A random-field ferromagnet on the triangular lattice, repeating every 20 sites

The infinite triangular lattice consists of the integer points (x, y), with metric R² = x² + xy + y². Spins σ = ±1 have H = −Σ J σσ′ − Σ η σ, with bonds on the pairs at R² = 1. The couplings have periods (5,0) and (0,4). Counting x from 0 along each row, the rows y = 0 to 3 of a cell are abcde, fghij, klmno, pqrst. Two letters name a bond, which may cross into the next cell. Unless listed, J = 1 and η = 0.

Sample 1: η = −1 on f; η = 1 on a, c; η = −2 on b, n; η = 3 on k, m, q; η = −4 on e, t; η = −5 on j; η = 5 on o; η = −6 on p; η = 6 on g, r.
Sample 2: η = −1 on f; η = 1 on t; η = 2 on g; η = −3 on k, r; η = 3 on l, m; η = −5 on b, s; η = 5 on a, d.
Sample 3: η = −1 on a; η = 1 on l; η = −2 on n, r; η = 2 on k, q, s, t; η = −3 on m, p; η = −4 on c; η = 4 on g; η = −5 on f.
Sample 4: η = −1 on o, p; η = 1 on m; η = −2 on j; η = −4 on l; η = 5 on n; η = 6 on d.

Bound each sample's ground-state energy per cell, E₀, over all configurations of the infinite lattice.

Per cell, E = −S + 2W, where S is the sum of the strengths |J| and |η|, and W is that sum over the broken (positive) terms. A path of bonds between opposite fields, written [a…b], must break a bond or an end's field. If such paths are weighted so that those through each term add to at most its strength, their total weight is at most W. Those tried here repeat no letter and have at most 6 terms.

Sample 1 has S = 112. Its shortest candidates have 3 terms ([ab], [ae], [af], [aj], [ap], [bc], [bg], [bq], [br], [fg], [fk], [fo], [jo], [kp], [kt], [mn], [no], [nr], [ot], [pq]), and the best weights give W ≥ 11. Breaking jo, kp, kt, ot, pq, a, b, f, n in every cell (a single letter is a field) would pay for these, but gives [cst] no break. Allowing up to 4, 5 terms (105, 496 candidates) gives 18, 21.
The certificate puts weight 1 on [aj], [bg], [bq], [fk], [jo], [kp], [kt], [mn], [no], [ot], [pq], [cde], [eim], [glp], [jnr], [jfo], [paq], [rst], [eafg], [ghij], [osdt]. So E₀ ≥ −112 + 2·21 = −70.
Setting σ = −1 only on e, j, p, t breaks ae, aj, ap, de, dt, ei, fj, ij, jn, jo, kp, kt, lp, ot, pq, st, b, f, n, so W = 21 and E₀ = −70. The shortest paths proved 52% of W.

Sample 2 has S = 96. Its shortest candidates have 3 terms ([ab], [af], [bg], [ds], [fg], [gk], [kl], [kt], [mr], [st]), and the best weights give W ≥ 8. Breaking ab, bg, ds, gk, kl, mr, f, t in every cell would pay for these, but gives [afk] no break. Allowing up to 4, 5 terms (55, 277 candidates) gives 16, 17.
The certificate puts weight 1 on [af], [ab], [bg], [ds], [kl], [mr], [st], [aqr], [bqm], [bfg], [bcd], [kpl], [kgl], [mnr], [ajns], [dtos], [dhcs]. So E₀ ≥ −96 + 2·17 = −62.
Setting σ = +1 on the whole cell breaks b, f, k, r, s, so W = 17 and E₀ = −62. The shortest paths proved 47% of W.

Sample 3 has S = 93. Its shortest candidates have 3 terms ([aq], [cg], [cs], [fg], [fk], [kp], [lm], [lp], [mq], [ns], [pq], [pt], [qr], [rs]), and the best weights give W ≥ 10. Breaking cg, fg, fk, kp, pt, l, q, s in every cell would pay for these, but gives [abg] no break. Allowing up to 4 terms (83 candidates) gives 13.
The certificate puts weight 1 on [cg], [fk], [fg], [kp], [lm], [ns], [pq], [pt], [qr], [rs], [aet], [fbg], [ghm]. So E₀ ≥ −93 + 2·13 = −67.
Setting σ = −1 on the whole cell breaks g, k, l, q, s, t, so W = 13 and E₀ = −67. The shortest paths proved 77% of W.

Sample 4 has S = 80. Its shortest candidates have 3 terms ([jn], [lm], [no]), and the best weights give W ≥ 3. Breaking jn, lm, no in every cell would pay for these, but gives [dij] no break. Allowing up to 4, 5 terms (22, 105 candidates) gives 7, 8.
The certificate puts weight 1 on [jn], [lm], [no], [dtp], [dhl], [jin], [dcgl], [lqrn]. So E₀ ≥ −80 + 2·8 = −64.
Setting σ = +1 on the whole cell breaks j, l, o, p, so W = 8 and E₀ = −64. The shortest paths proved 38% of W.

All this took 0.2 s, with the cell's paths already listed.